Anticommuting sets for the transverse-field Ising model on a graph of six sites and nine bonds

Each site has a spin ½ with Pauli matrices X, Y, Z, and a string is a product of these. Enclose the lowest eigenvalue E₀ of
  (a) H = −Z₁Z₂ + Z₁Z₃ + Z₂Z₄ + 2Z₂Z₅ + Z₂Z₆ − Z₃Z₄ + 2Z₃Z₅ + Z₃Z₆ + Z₅Z₆ − 2X₁ − 4X₂ − 4X₃ − 2X₄ − 3X₅ − 3X₆
  (b) H = 3Z₁Z₂ + 2Z₁Z₃ + 2Z₂Z₄ + 2Z₂Z₅ + 2Z₂Z₆ + 3Z₃Z₄ + 2Z₃Z₅ + 3Z₃Z₆ + 2Z₅Z₆ − X₁ − X₂ − 2X₃ − 2X₄ − 2X₅ − X₆

Bounds are rounded outwards (lower ones down, upper ones up). Percentages come from the rounded numbers as printed.

(a) Giving each term its own lowest eigenvalue, E₀ ≥ −29. These terms anticommute:
  Z₁Z₂ with X₁, X₂
  Z₁Z₃ with X₁, X₃
  Z₂Z₄ with X₂, X₄
  Z₂Z₅ with X₂, X₅
  Z₂Z₆ with X₂, X₆
  Z₃Z₄ with X₃, X₄
  Z₃Z₅ with X₃, X₅
  Z₃Z₆ with X₃, X₆
  Z₅Z₆ with X₅, X₆
A sum Σ aP of mutually anticommuting strings squares to Σ a², so it is at least −√(Σ a²). Splitting the terms into such groups,
  −2X₁ − Z₁Z₂ ≥ −√(4 + 1) = −√5
  −4X₂ + 2Z₂Z₅ ≥ −√(16 + 4) = −2√5
  −4X₃ + 2Z₃Z₅ ≥ −√(16 + 4) = −2√5
  −2X₄ + Z₂Z₄ ≥ −√(4 + 1) = −√5
  −3X₅ + Z₅Z₆ ≥ −√(9 + 1) = −√10
  −3X₆ + Z₂Z₆ ≥ −√(9 + 1) = −√10
  Z₁Z₃ − Z₃Z₄ + Z₃Z₆ ≥ −3 (term by term)
and E₀ ≥ −3 − 6√5 − 2√10 ≥ −22.7410.

Putting a = ⟨P⟩ gives Σ⟨P⟩² ≤ 1 on any such set. These inequalities can be added with weights, even where the sets overlap. The weighted sets
  2 × {Z₁Z₂, X₁}
  2 × {Z₁Z₂, X₂}
  3 × {Z₁Z₃, X₁}
  1 × {Z₁Z₃, X₃}
  3 × {Z₂Z₄, X₂}
  1 × {Z₂Z₄, X₄}
  4 × {Z₃Z₄, X₄}
  5 × {Z₂Z₅, X₂}
  3 × {Z₂Z₅, X₅}
  8 × {Z₃Z₅, X₃}
  4 × {Z₂Z₆, X₆}
  1 × {Z₃Z₆, X₃}
  3 × {Z₃Z₆, X₆}
  4 × {Z₅Z₆, X₅}
add up to 4⟨Z₁Z₂⟩² + 4⟨Z₁Z₃⟩² + 4⟨Z₂Z₄⟩² + 8⟨Z₂Z₅⟩² + 4⟨Z₂Z₆⟩² + 4⟨Z₃Z₄⟩² + 8⟨Z₃Z₅⟩² + 4⟨Z₃Z₆⟩² + 4⟨Z₅Z₆⟩² + 5⟨X₁⟩² + 10⟨X₂⟩² + 10⟨X₃⟩² + 5⟨X₄⟩² + 7⟨X₅⟩² + 7⟨X₆⟩² ≤ 44. By Cauchy–Schwarz, with each squared coupling divided by its coefficient in that sum,
  ⟨H⟩² ≤ 44·(1/4 + 1/4 + 1/4 + 4/8 + 1/4 + 1/4 + 4/8 + 1/4 + 1/4 + 4/5 + 16/10 + 16/10 + 4/5 + 9/7 + 9/7) = 15587/35,
so E₀ ≥ −21.1032.

For an upper bound, start from the state with X₁ = X₂ = X₃ = X₄ = X₅ = X₆ = 1. With c = cos θ and s = sin θ, U = exp(iθG/2) has U†PU = cP + i·sPG if P anticommutes with G. Apply U in turn for
  G = Z₃Y₅, c₁ = 24/25, s₁ = −7/25
  G = Y₂Z₅, c₂ = 24/25, s₂ = −7/25
Only products of the fixed strings have nonzero means in the starting state, so ⟨Z₁Z₂⟩ = ⟨Z₁Z₃⟩ = ⟨Z₂Z₄⟩ = ⟨Z₂Z₆⟩ = ⟨Z₃Z₄⟩ = ⟨Z₃Z₆⟩ = ⟨Z₅Z₆⟩ = 0, ⟨Z₂Z₅⟩ = s₂ = −7/25, ⟨Z₃Z₅⟩ = s₁ = −7/25, ⟨X₁⟩ = ⟨X₄⟩ = ⟨X₆⟩ = 1, ⟨X₂⟩ = c₂ = 24/25, ⟨X₃⟩ = c₁ = 24/25, ⟨X₅⟩ = c₁c₂ = 576/625. This gives ⟨H⟩ = 2·(−7/25) + 2·(−7/25) − 2 − 4·(24/25) − 4·(24/25) − 2 − 3·(576/625) − 3 = −18.5648.

Hence −21.1032 ≤ E₀ ≤ −18.5648, a gap of 14% of the trial energy's depth below the spectrum's mean (at 0). Numerically (uncertified) E₀ ≈ −18.9940, so the lower bound has 83% of the slack. In the numerical ground state the sets have Σ⟨P⟩² ≈ 0.97, 0.90, 0.97, 0.90, 0.90, 0.97, 0.97, 0.94, 0.93, 0.94, 0.98, 0.89, 0.98, 0.87. Equality in the bound would need, among other things, ⟨Z₂Z₅⟩ ≈ −0.52, ⟨Z₃Z₅⟩ ≈ −0.52 and ⟨Z₅Z₆⟩ ≈ −0.52, where that state has −0.25, −0.25 and −0.05.

(b) Term by term, E₀ ≥ −30. Grouping the terms,
  −X₁ + 3Z₁Z₂ ≥ −√(1 + 9) = −√10
  −X₂ + 2Z₂Z₄ ≥ −√(1 + 4) = −√5
  −2X₃ + 3Z₃Z₆ ≥ −√(4 + 9) = −√13
  −2X₄ + 3Z₃Z₄ ≥ −√(4 + 9) = −√13
  −2X₅ + 2Z₂Z₅ ≥ −√(4 + 4) = −2√2
  −X₆ + 2Z₂Z₆ ≥ −√(1 + 4) = −√5
  2Z₁Z₃ + 2Z₃Z₅ + 2Z₅Z₆ ≥ −6 (term by term)
and E₀ ≥ −6 − 2√2 − 2√5 − √10 − 2√13 ≥ −23.6740.

The weighted sets
  1 × {Z₁Z₂, X₁}
  2 × {Z₁Z₂, X₂}
  1 × {Z₁Z₃, X₁}
  1 × {Z₁Z₃, X₃}
  2 × {Z₂Z₄, X₄}
  3 × {Z₃Z₄, X₄}
  2 × {Z₂Z₅, X₅}
  1 × {Z₃Z₅, X₃}
  1 × {Z₃Z₅, X₅}
  2 × {Z₂Z₆, X₆}
  3 × {Z₃Z₆, X₃}
  2 × {Z₅Z₆, X₅}
add up to 3⟨Z₁Z₂⟩² + 2⟨Z₁Z₃⟩² + 2⟨Z₂Z₄⟩² + 2⟨Z₂Z₅⟩² + 2⟨Z₂Z₆⟩² + 3⟨Z₃Z₄⟩² + 2⟨Z₃Z₅⟩² + 3⟨Z₃Z₆⟩² + 2⟨Z₅Z₆⟩² + 2⟨X₁⟩² + 2⟨X₂⟩² + 5⟨X₃⟩² + 5⟨X₄⟩² + 5⟨X₅⟩² + 2⟨X₆⟩² ≤ 21. By Cauchy–Schwarz,
  ⟨H⟩² ≤ 21·(9/3 + 4/2 + 4/2 + 4/2 + 4/2 + 9/3 + 4/2 + 9/3 + 4/2 + 1/2 + 1/2 + 4/5 + 4/5 + 4/5 + 1/2) = 5229/10,
so E₀ ≥ −22.8671.

For an upper bound, take these blocks side by side (unnormalized, with Z = 1 on ↑):
  |↑↑⟩ + 7|↓↑⟩ on sites 1 and 2, with ⟨X₁⟩ = 7/25, ⟨Z₁⟩ = ⟨Z₁Z₂⟩ = −24/25, ⟨X₂⟩ = 0, ⟨Z₂⟩ = 1
  |↑↑⟩ + 7|↑↓⟩ + |↓↓⟩ on sites 3 and 6, with ⟨X₃⟩ = ⟨X₆⟩ = 14/51, ⟨Z₃⟩ = 49/51, ⟨Z₆⟩ = −49/51, ⟨Z₃Z₆⟩ = −47/51
  |↑⟩ + 5|↓⟩ on site 4, with ⟨X₄⟩ = 5/13, ⟨Z₄⟩ = −12/13
  |↑⟩ + 2|↓⟩ on site 5, with ⟨X₅⟩ = 4/5, ⟨Z₅⟩ = −3/5
A term's mean is the product of its parts' means in the blocks. This gives ⟨H⟩ = 3·(−24/25) + 2·(−24/25)·(49/51) + 2·(−12/13) + 2·(−3/5) + 2·(−49/51) + 3·(49/51)·(−12/13) + 2·(49/51)·(−3/5) + 3·(−47/51) + 2·(−3/5)·(−49/51) − 7/25 − 2·(14/51) − 2·(5/13) − 2·(4/5) − 14/51 ≤ −18.5905.

Hence −22.8671 ≤ E₀ ≤ −18.5905, a gap of 23% of the trial energy's depth below the spectrum's mean (at 0). Numerically E₀ ≈ −18.7626, so the lower bound has 96% of the slack. In the ground state the sets have Σ⟨P⟩² ≈ 0.98, 0.96, 0.95, 0.96, 0.98, 0.96, 0.99, 0.52, 0.98, 0.98, 0.91, 0.94. Equality in the bound would need, among other things, ⟨Z₅Z₆⟩ ≈ −0.92, ⟨Z₃Z₅⟩ ≈ −0.92 and ⟨Z₂Z₅⟩ ≈ −0.92, where that state has 0.66, −0.69 and −0.69.